Lowest level of a nonomino with repulsive, free and hard walls

· A B ·
C D E F
G H I ·

In the union of these 9 unit squares, a particle has the energy ∫|∇ψ|² + ∮αψ², so that ∂ψ/∂n + αψ = 0 on the boundary. Here α = ∞ (hard, ψ = 0) along the bottom of GHI; α = 0 (free, or Neumann) along the left of A, the right of I and the top of F; and α = 0.5 on every other wall. Bound the lowest eigenvalue λ, in the continuum. Which shared edges matter most to the lower bound?

Bounds are rounded outwards (lower ones down, upper ones up). Gaps and losses come from the printed bounds.

Along a straight run of squares, the energy per unit probability is at least the lowest level of an interval with the same length and end coefficients.

direction | runs | length | α at the ends | level ≥
along x | AB | 2 | 0, 0.5 | 0.1850
along x | CDEF | 4 | 0.5, 0.5 | 0.1850
along x | GHI | 3 | 0, 0.5 | 0.1085
along y | ADH, BEI | 3 | 0.5, ∞ | 0.5254
along y | CG | 2 | 0.5, ∞ | 1.0289
along y | F | 1 | 0, 0.5 | 0.4267

No square's two runs are cheaper than F's, so slicing gives λ ≥ 0.6117.

From above, try a piecewise bilinear ψ with these corner values:

 · 14 13 10  ·
 6 13 16 14 11
 6  9 11 11  8
 0  0  0  0  ·

Summed over A to I, ∫|∇ψ|² = (28 + 112 + 190 + 160 + 106 + 108 + 360 + 610 + 726)/6 = 400 and ∫ψ² = (7066 + 6376 + 2692 + 5482 + 6136 + 4410 + 684 + 1204 + 1452)/36 = 5917/6. The integral of ψ² is 785 where α = 0.5. So λ ≤ 4755/5917 ≤ 0.8037.

Hersch's method gives each shared edge its own number p, and adds p∫ψ² over that edge to the energy on one side and −p∫ψ² on the other, which changes nothing in total. Each square then separates into intervals with these Robin coefficients at their ends (α at walls), and λ is at least the lowest square's level. The table gives each interval's two coefficients and its ground state, with rounded constants and coordinates measured within the square, and adds up the exact levels, each rounded down.

square | x ends: ground state | y ends: ground state | level ≥
A | (0, 0.055): cos(0.232x) | (0.253, 0.5): cos(0.834y − 0.29) | 0.0540 + 0.6960 = 0.7500
B | (−0.055, 0.5): cos(0.602x + 0.091) | (−0.034, 0.5): cos(0.622y + 0.055) | 0.3623 + 0.3872 = 0.7495
C | (0.5, −0.574): cosh(0.608x + 1.2) | (0.752, 0.5): cos(1.06y − 0.62) | −0.3700 + 1.1210 = 0.7510
D | (0.574, −0.009): cos(0.685x − 0.70) | (0.783, −0.253): cos(0.530y − 0.98) | 0.4686 + 0.2812 = 0.7498
E | (0.009, 0.087): cos(0.306x − 0.029) | (0.782, 0.034): cos(0.810y − 0.77) | 0.0937 + 0.6558 = 0.7495
F | (−0.087, 0.5): cos(0.569x + 0.15) | (0.5, 0): cos(0.653(1−y)) | 0.3239 + 0.4267 = 0.7506
G | (0.5, −0.303): sin(0.207x + 0.39) | (∞, −0.752): sin(0.842y) | 0.0426 + 0.7081 = 0.7507
H | (0.303, −0.13): cos(0.355x − 0.71) | (∞, −0.783): sin(0.790y) | 0.1262 + 0.6234 = 0.7496
I | (0.13, 0): cos(0.353(1−x)) | (∞, −0.782): sin(0.791y) | 0.1245 + 0.6261 = 0.7506

Hence λ ≥ 0.7495, set by B and E. Subdividing tightens this. Each row below uses the optimal p on its grid for the lower bound, and Rayleigh–Ritz with piecewise biquadratic functions for the upper one. Graded parts grow as 1:3:5:… from both ends.

parts per side | numbers p | functions | lower | upper | gap/upper | time
1 | 11 | 44 | 0.7500 | 0.7611 | 1.5% | 7 ms
2 equal | 58 | 160 | 0.7548 | 0.7597 | 0.64% | 20 ms
4 graded | 260 | 608 | 0.7575 | 0.7590 | 0.20% | 30 ms
8 graded | 1096 | 2368 | 0.75841 | 0.75878 | 0.049% | 0.2 s
16 graded | 4496 | 9344 | 0.758659 | 0.758751 | 0.012% | 0.4 s

The undivided squares give 0.7500 with optimal p. Here one edge at a time is held at p = 0, a plain Neumann cut, and the others are re-optimized.

edge | size of its best p | λ ≥ | loss
E–I | 0.78 | 0.6442 | 0.1058
C–D | 0.57 | 0.6836 | 0.0664
D–H | 0.78 | 0.6854 | 0.0646
C–G | 0.75 | 0.7050 | 0.0450
A–D | 0.25 | 0.7123 | 0.0377
E–F | 0.09 | 0.7326 | 0.0174
G–H | 0.30 | 0.7476 | 0.0024
A–B | 0.06 | 0.7484 | 0.0016
H–I | 0.13 | 0.7493 | 0.0007
B–E | 0.03 | 0.7494 | 0.0006
D–E | 0.01 | 0.7500 | <0.0001